A two-dimensional exciton moving across a magnetic field

An electron and a hole with mass ratio m_h/m_e = 1 have pseudomomentum K = 2 across a field B = 2, which puts their guiding centres K/B = 1 apart. In units with reduced mass and Coulomb coupling 1, their relative motion has H = ½p² + ½(x − 1)² + ½y² − 1/r. Enclose E, the lowest level with odd parity under y → −y, in the 2D continuum.

Bounds, including intermediate ones, are rounded outwards (lower ones down, upper ones up), and each ε up to which W ≥ 0 is proved is rounded down. Gaps and percentages come from the printed numbers.

Expanded, H = H₀ − 1/r with H₀ = ½p² + ½r² − x + 0.5. Its normal modes have Ω = 1 along x; Ω = 1 along y, with one quantum of 1 for the odd parity. So its spectrum in the sector starts at E₀ = 2.

Dropping the harmonic terms leaves the Coulomb level n = 3/2, so E ≥ −2/9. Giving 0.205p² to the attraction puts its level n = 3/2 at −(2/9)/0.41. Then H₀ − 0.205p² starts at 2·√0.59 ≥ 1.5362. Together, E ≥ 0.9941. From above, the trial function r e^(−λr) with n, abs(m) = 3/2, 1 has ⟨H⟩ = 0.5λ² − (2/3)λ + 0.5 + 2.5/λ², and λ = 1.7 gives E ≤ 1.6768.

To prove E ≥ ε, show that H − ε has no negative eigenvalue. For a share t of the kinetic energy, write H − ε = [t(p² + λ²)/2 − 1/r] + W. The bracket is diagonal in the Sturmians, which are Coulomb functions with the common exponent λ and ⟨1/r⟩ = 1. Its entries are tλn − 1, with n = radial nodes + |m| + ½, so only the first few are negative. If W ≥ 0, then W ≥ WP(PWP)⁻¹PW for any projector P (Aronszajn), and with P on a few Sturmians that leaves a finite matrix. For one function φ, with w = ⟨s, Wφ⟩ on each Sturmian s, the determinant changes sign, so that one negative eigenvalue is lifted, if ⟨φ, Wφ⟩ + Σw²/(tλn − 1) < 0. Sturmians left out of a table have w = 0.

Take t = 0.27, λ = 2 and ε = 1.166. Then H₀ − 0.135p² starts at 2·√0.73 ≥ 1.7088. That is at least ε + tλ²/2 = 1.706, so W ≥ 0. For the single Sturmian φ with n, abs(m) = 3/2, 1,
  Wφ = [2.19/r − 2.666 + ½r² − x]φ.
The table has each operator's element between s and φ at λ = 1. By scaling, w is their sum with the weights −2.666/2 = −1.333, 0.5/2³ = 0.0625 and −1/2² = −0.25, plus 2.19 for s = φ.
s (n, abs(m)) | overlap | r² | x | w | tλn − 1 | w²/(tλn − 1)
3/2, 1 | 3/2 | 15/2 | 0 | 0.65925 | −0.19 | −2.2874
5/2, 1 | −√3/2 | −15√3/2 | 0 | 0.34251 | 0.35 | 0.33518
5/2, 2 | 0 | 0 | 5√3/4 | −0.54127 | 0.35 | 0.83707
7/2, 1 | 0 | 15√6/4 | 0 | 0.57410 | 0.89 | 0.37033
7/2, 2 | 0 | 0 | −√15/4 | 0.24206 | 0.89 | 0.065835
9/2, 1 | 0 | −3√10/4 | 0 | −0.14823 | 1.43 | 0.015365
The last column and ⟨φ, Wφ⟩ = 0.65925 add up to −0.0044 < 0. That lifts the bracket's only negative entry, so E ≥ 1.166.

A mixture φ = Σ c·s does better, at t = 0.19, λ = 2.5 and ε = 1.194. Then H₀ − 0.095p² starts at 2·√0.81 ≥ 1.8000. That covers ε + tλ²/2 = 1.78775. With ⟨X⟩ for ⟨s, Xφ⟩ at λ = 2.5,
  w = ⟨s, Wφ⟩ = 2.025·n·c − 3.819⟨1⟩ + 0.5⟨r²⟩ − ⟨x⟩.
s (n, abs(m)) | c | ⟨1⟩ | ⟨r²⟩ | ⟨x⟩ | w | tλn − 1 | w²/(tλn − 1)
3/2, 1 | 20 | 14.425 | 15.420 | 1.5406 | 11.83 | −0.2875 | −486.8
5/2, 1 | −7 | −13.928 | −33.428 | −3.2050 | 4.245 | 0.1875 | 96.11
5/2, 2 | 4 | 4.447 | 8.974 | 11.13 | −3.376 | 0.1875 | 60.79
7/2, 1 | 0 | 3.960 | 33.14 | 3.025 | −1.578 | 0.6625 | 3.759
7/2, 2 | −1 | −3.1889 | −14.728 | −8.7333 | 6.460 | 0.6625 | 62.99
7/2, 3 | 0 | 0 | 0 | 4.096 | −4.096 | 0.6625 | 25.32
9/2, 1 | 0 | 0 | −15.92 | −1.369 | −6.591 | 1.1375 | 38.19
9/2, 2 | 0 | 0.69282 | 11.607 | 2.1689 | 0.9887 | 1.1375 | 0.86
9/2, 3 | 0 | 0 | 0 | −2.585 | 2.585 | 1.1375 | 5.874
11/2, 1 | 0 | 0 | 3.005 | 0.2400 | 1.263 | 1.6125 | 0.99
11/2, 2 | 0 | 0 | −4.565 | 0 | −2.283 | 1.6125 | 3.232
11/2, 3 | 0 | 0 | 0 | 0.5185 | −0.5185 | 1.6125 | 0.17
13/2, 2 | 0 | 0 | 0.7184 | 0 | 0.3592 | 2.0875 | 0.062
Here Σ cw = 186.9 and the last column sums to −188.5. Their total is negative, so E ≥ 1.194.

Now P takes all Sturmians with n ≤ N. The upper bound is Rayleigh–Ritz's in the same shells, with its own λ, and both are checked in interval arithmetic.
N | functions | λ | t | lower | upper | gap/binding | seconds, given λ
3/2 | 1 | 2 | 0.27 | 1.166 | 1.68 | 0.65 | 0.01
5/2 | 3 | 2.7 | 0.172 | 1.190 | 1.35 | 0.20 | 0.02
7/2 | 6 | 2.2 | 0.228 | 1.2046 | 1.252 | 0.060 | 0.02
11/2 | 15 | 3 | 0.1423 | 1.21176 | 1.2153 | 0.0045 | 0.03
15/2 | 28 | 3 | 0.1422 | 1.212303 | 1.21261 | 3.9e-4 | 0.04
21/2 | 55 | 4 | 0.08729 | 1.2123696 | 1.2123779 | 1.1e-5 | 0.06
29/2 | 105 | 4 | 0.08729 | 1.212374812 | 1.212374910 | 1.2e-7 | 0.1
The binding energy obeys 0.787625090 ≤ E₀ − E ≤ 0.787625188, and relative gaps use its lower end. The earlier lower bounds fall short of the best upper one by 182% (free atom), 28% (shared kinetic energy), 5.9% (one-function projection) and 2.3% (mixture).

Keeping only the lowest angular momenta, at N = 21/2 and the same λ, with t searched afresh:
max abs(m) | its weight in ψ at N = 29/2 (uncertified) | lower | upper
1 | 0.7612 | 1.07 | 1.54
2 | 0.2102 | 1.2047 | 1.268
3 | 0.0263 | 1.21206 | 1.2190
4 | 0.0021 | 1.212354 | 1.21292
5 | 1.3e-4 | 1.2123689 | 1.212411

At N = 21/2 and λ = 4, a small t leaves more Sturmians with tλn < 1, and a large t makes W ≥ 0 fail sooner:
t | 1/(tλ) | W ≥ 0 is proved up to ε = | lower
0.009 | 27.8 | 1.9189 | none found
0.02 | 12.5 | 1.8198 | none found
0.05 | 5.00 | 1.5493 | 1.212299
0.08729 | 2.86 | 1.21239 | 1.2123696
0.17 | 1.47 | 0.4620 | 0.461

The best Ritz function's moments (uncertified), with the first trial's in brackets, are ⟨1/r⟩ ≈ 0.880 (1.13), ⟨x²⟩ ≈ 0.948 (0.433), ⟨y²⟩ ≈ 1.25 (1.30) and ⟨x⟩ ≈ 0.697 (0).

Other levels, bounded the same way:
sector | level | lower | upper | level − E ≥ | ≤
even in y | 1 | −1.38660 | −1.38659 | −2.59898 | −2.59896

The sector's lowest level of H + gx is concave in g, and its slope is the mean ⟨x⟩. So the chords between lower bounds at ±g and E ≤ 1.212374910 enclose that mean.
g | lower at g | lower at −g | mean ≥ | ≤
0.3 | 1.384564035 | 0.962201569 | 0.57 | 0.84
0.03 | 1.232892316 | 1.191079092 | 0.683 | 0.710
0.003 | 1.214461367 | 1.210280471 | 0.6954 | 0.6982
The exciton's velocity is dE/dK = 0.5·(1 − ⟨x⟩), so 0.1509 ≤ dE/dK ≤ 0.1523, against 0.5 without the field.